A spin glass with unequal bonds on the square-octagon lattice, repeating every 36 sites

The infinite square-octagon lattice consists of the integer points (x, y) with exactly one coordinate divisible by 3, with metric R² = x² + y². Spins σ = ±1 have H = −Σ J σσ′, with bonds on the pairs at R² = 1 and those at 2. The couplings have periods (9,0) and (0,9). A cell's sites are a (1,0), b (2,0), c (4,0), d (5,0), e (7,0), f (8,0), g (0,1), h (3,1), i (6,1), j (0,2), k (3,2), l (6,2), m (1,3), n (2,3), o (4,3), p (5,3), q (7,3), r (8,3), s (0,4), t (3,4), u (6,4), v (0,5), w (3,5), x (6,5), y (1,6), z (2,6), A (4,6), B (5,6), C (7,6), D (8,6), F (0,7), G (3,7), K (6,7), L (0,8), M (3,8), N (6,8). Two letters name a bond, which may cross into the next cell. Unless listed, J = 1.

Sample 1: J = −1 on nt, op, xC, AB, AG; J = −2 on lq; J = 2 on ag, ei, jr, lp, ms, pu, sv, vD, wz, xB, yF, FL, GM; J = −3 on yz; J = 3 on bM, ch, di, fg, fL, hk, ko, mn, ot, qu, tw, ux, wA, DF.
Sample 2: J = −1 on ag, di, ei, hk, jm, ko, nt, op, ot, qr, sv, tw, ux, vy, KN; J = −2 on bh, kn, pu; J = 2 on bM, cM, wz, yz, AB; J = −3 on cd, eN, il; J = 3 on gj, rs, wA, yF, zG, CD.
Sample 3: J = −1 on aL, bM, ch, ef, jm, lq, nt, xB, yz, BK, CK; J = −2 on fL, ot, sv, vD, wA; J = 2 on di, ko, ms, qu, zG; J = −3 on lp, ux; J = 3 on cd, cM, gj, kn, op.
Sample 4: J = −1 on ab, bM, ch, di, fL, hk, lq, vy, FL; J = −2 on gj, il, qr, qu; J = 2 on ag, aL, eN, lp, nt, op, yF, GM; J = −3 on cd, wz, yz; J = 3 on bh, ei, fg, mn, ot, tw, wA, xC, AB, KN.

Bound each sample's ground-state energy per cell, E₀, over all configurations of the infinite lattice.

Per cell, E = −S + 2W, where S is the sum of the strengths |J|, and W is that sum over the broken (positive) terms. A loop with a negative product of J is frustrated: it must break a bond. If such loops are weighted so that those through each term add to at most its strength, their total weight is at most W. Those tried here repeat no letter, and loops must close in the infinite lattice.

Sample 1 has S = 98. Its shortest candidates have 4 terms (knto, lpuq, wzGA, xBKC), and the best weights give W ≥ 5. Breaking kn, lp, xC, zG in every cell would pay for these, but gives efgjrqli no break. Allowing up to 8, 10 terms (8, 28 candidates) gives 11/2, 6.
The certificate puts weight 2 on lpuq; 1 on wzGA, xBKC, abhkotnmjg, knmsvyzwto. So E₀ ≥ −98 + 2·6 = −86.
Setting σ = −1 only on a, b, c, d, e, f, g, h, i, k, l, o, t, w, z, A, and reversing all spins with each step of (0,9), breaks gj, kn, lp, xC, zG, so W = 6 and E₀ = −86. The shortest loops proved 83% of W.

Sample 2 has S = 80. Its shortest candidates have 4 terms (agfL, bhcM, dieN, jmsr, lpuq, vyFD), and the best weights give W ≥ 6. Breaking ag, ch, di, jm, lp, vy in every cell would pay for these, but gives efgjrqli no break. Allowing up to 8 terms (10 candidates) gives 7.
The certificate puts weight 1 on agfL, bhcM, dieN, jmsr, lpuq, vyFD, opuxBAwt. So E₀ ≥ −80 + 2·7 = −66.
Setting σ = +1 only on d, g, h, i, j, m, n, o, r, s, u, N breaks ch, di, fg, jm, qu, tw, vy, so W = 7 and E₀ = −66. The shortest loops proved 86% of W.

Sample 3 has S = 78. Its shortest candidates have 4 terms (jmsr, vyFD, wzGA, xBKC), and the best weights give W ≥ 4. Breaking jm, vy, wz, xB in every cell would pay for these, but gives abMGzyFL no break. Allowing up to 8 terms (10 candidates) gives 5.
The certificate puts weight 1/2 on jmsr, vyFD, wzGA, xBKC, abMGzyFL, abhknmjg, cdNKBAGM, efLFDCKN, mntwzyvs, qrsvDCxu. So E₀ ≥ −78 + 2·5 = −68.
Setting σ = +1 only on c, d, e, i, l, t, v, w, x, y, F, K, L, M, N breaks jm, wz, xC, DF, GM, so W = 5 and E₀ = −68. The shortest loops proved 80% of W.

Sample 4 has S = 92. Its shortest candidates have 4 terms (agfL, dieN, vyFD, wzGA), and the best weights give W ≥ 4. Breaking di, fL, vy, zG in every cell would pay for these, but gives abhknmjg no break. Allowing up to 8 terms (8 candidates) gives 5.
The certificate puts weight 1 on agfL, dieN, vyFD, wzGA, abhknmjg. So E₀ ≥ −92 + 2·5 = −82.
Setting σ = −1 only on b, d, e, f, g, h, i, q, z, G, L, M, and reversing all spins with each step of (0,9), breaks ag, di, vy, AG, so W = 5 and E₀ = −82. The shortest loops proved 80% of W.

All this took 0.5 s, with the cell's loops already listed.